Delsarte–Yudin and Cohn–Woo three-point bounds for 32 particles on the sphere S¹⁰ with the logarithmic repulsion −ln r

N = 32 classical particles lie on the unit sphere in ℝ¹¹, and r is the chord between two. The energy E sums −ln r over all 496 pairs, and E₀ is its minimum.

Bounds are rounded outwards (lower ones down, upper ones up). The percentages that pairs and triples leave or close come from the printed bounds.

With t = x·y = 1 − r²/2, a pair has f(t) = −½ ln(2 − 2t). The zonal polynomials of S¹⁰ are P₁ = t, P₂ = (11t² − 1)/10, P₃ = (13t³ − 3t)/10, P₄ = (65t⁴ − 26t² + 1)/40, … By the addition theorem, each structure factor S_k = 1 + (1/16) Σ_pairs P_k(t) is a sum of squares. For h = Σ c_k P_k,
E = 512 c₀ − 16 h(1) + Σ_pairs (f − h) + 16 Σ_(k≥1) c_k S_k,
so E₀ ≥ 512 c₀ − 16 h(1) if h ≤ f and c₁, c₂, … ≥ 0.

Where should h touch f? The uniform moments are ⟨t^j⟩ = 0, 1/11, 0, 3/143, … If S₁ to S_m vanished, a particle's 31 partners would have Σ t^j = 32⟨t^j⟩ − 1 = −1, 21/11, −1, −47/143, … up to j = m. Rule m, the Gauss or Radau quadrature for these sums, puts w partners at each root t of a polynomial. As f's derivatives are nonnegative, its Hermite interpolant there is an h ≤ f. Each has c_k ≥ 0, and proves E₀ ≥ 16 Σ w f. The last column is the rule's own 1 + Σ w P_(m+1)(t), which no real configuration can make negative. All entries are calculated from the unrounded t and w.
m | polynomial | t (w) | f(t) | lower bound | S_(m+1)
1 | 31t + 1 | −1/31 (31) | −0.3624 | −179.78 | −2.1
2 | (t + 1)(33t − 1) | −1 (1.88), 1/33 (29.12) | −0.6931, −0.3312 | −175.18 | −1.1
3 | 22t² + 11t − 1 | −0.579 (5.23), 0.079 (25.77) | −0.5748, −0.3057 | −174.125 | 1.5
At m = 4, the rule has a root outside (−1, 1). Rule 3 has S₅ = 1.4, S₆ = 0.72, S₇ = 0.91, S₈ = 1.1, S₉ = 1.0, and nothing negative up to k = 16, so by duality those degrees add nothing.

For an explicit h of degree 3, round the nodes to −0.6, −0.6, 0.1, 0.1 (doubled where h is tangent). Calculated unrounded and shown to 6 decimals, f's divided differences are
order 0: −0.581575, −0.581575, −0.293893, −0.293893
order 1: 0.3125, 0.410974, 0.555556
order 2: 0.140678, 0.206545
order 3: 0.094095
h = −0.581575 + 0.3125(t + 0.6) + 0.140678(t + 0.6)² + 0.094095(t + 0.6)²(t − 0.1)
= −0.346819 + 0.503896t + 0.244183t² + 0.094095t³
= −0.32462 + 0.52561 P₁ + 0.221984 P₂ + 0.072381 P₃.
Here f − h = (t + 0.6)²(t − 0.1)² f⁽⁴⁾(ξ)/24 ≥ 0, h(1) = 0.495355 and E₀ ≥ −174.14.

Could real particles follow rule 3? Call its shells A, B. The polynomials ℓ_a = Σ ℓ_ak P_k that are 1 on shell a and 0 on the others are 0.1196 − 1.5218 P₁, 0.8804 + 1.5218 P₁. Sums of their products would be uniform averages, so a pair in shell c, at t, would carry 32 Σ ℓ_ak ℓ_bk P_k(t)/n_k − ℓ_a(1)δ_bc − ℓ_b(1)δ_ac triangles with the other sides a and b, where n_k = 1, 11 counts harmonics. The table uses the unrounded t and ℓ.
ab on c | Gram determinant | count
AA on A | −0.392 | −0.636
AB on A | 0.377 | 4.864
BB on A | 0.646 | 20.908
AA on B | 0.377 | 0.987
AB on B | 0.646 | 4.241
BB on B | 0.982 | 20.531
The count is negative for AA on A. About one particle, each of its B partners would see others at azimuthal cosines −0.588 (×4.241), 0.073 (×20.531), so (from the unrounded values) their structure factors on S⁹ would start 0, 0, 0.19, 1.47, 1.38, 0.71.

For three distinct particles x, y, z let u = x·y, v = x·z, p = y·z − uv and q = (1 − u²)(1 − v²). The zonal polynomials of the azimuths about x become Q₀ = 1, Q₁ = p, Q₂ = (10p² − q)/9, Q₃ = (4p³ − pq)/3, Q₄ = (56p⁴ − 24p²q + q²)/33, Q₅ = (224p⁵ − 140p³q + 15pq²)/99, … Averaged over triples, M_k[i, j] = 30⟨u^i v^j Q_k⟩ + ⟨u^(i+j) (1 − u²)^k⟩ is positive semidefinite, by the same addition theorem, and the Gram determinant requires q ≥ p². A semidefinite program adds this up to total degree D, and interval arithmetic verifies its bound.
D | moments | nearest shells t (w) with w > 0.06, uncertified | lower bound | seconds
6 | 22 | −1 (0.1), −0.56 (5), −0.01 (5.7), 0.1 (20.2) | −174.088 | 0.1
8 | 40 | −0.68 (3.2), −0.17 (6.1), 0.1 (21.3), 0.38 (0.5) | −173.9555 | 0.5
10 | 66 | −1 (0.1), −0.68 (3.1), −0.38 (0.7), −0.01 (19.1), 0.2 (8.1) | −173.9389 | 2.9
12 | 101 | −0.67 (3.5), −2×10⁻⁵ (21.8), 0.24 (5.7) | −173.9323 | 4.3
14 | 146 | −0.67 (3.5), 0 (21.8), 0.24 (5.7) | no gain | 9.0
16 | 203 | −0.67 (3.5), 0 (21.8), 0.24 (5.7) | no gain | 9.8

The best of 1000 numerical descents has, numerically, the same distances around every particle. Its pairs lie at t = −0.787 (×32), −0.458 (×16), −0.090 (×192), 0.090 (×192), 0.244 (×32), 0.271 (×32), where f = −0.6367, −0.5350, −0.3898, −0.2992, −0.2066, −0.1884 (at the unrounded t). Its verified energy gives −173.9323 ≤ E₀ ≤ −173.8714. Random positions average −158.88, so the correlation energy (the amount that the upper bound saves) is 14.99. Pairs alone leave 1.7% of the correlation energy. Triples close 14.6% of that at D = 6, 66.8% at D = 8, 73.4% at D = 10, 76.0% at D = 12, 76.0% at D = 14 and 76.0% at D = 16, leaving 0.41%.

At D = 8 the gain over pairs (uncertified) falls to 58% without M₀, 20% without M₁ and 52% without M₂. It stays above 95% without any one of q ≥ p², M₃ and M₄. At D = 14, S₁ to S₅ are 0, 0.00058, 0, 1.8, 1.1 in the relaxed optimum (where 0 means under 10⁻⁴) and 0, 3.9×10⁻⁵, 0, 1.9, 0.81 in the trial. On the trial, the certificate's slack comes from penalized triangles (67%), pairs off the contacts (19%), M₃ (9%) and smaller terms (5%). No pair's slack can exceed the gap, so interval bounds on it show that a ground state has every r ≥ 0.4.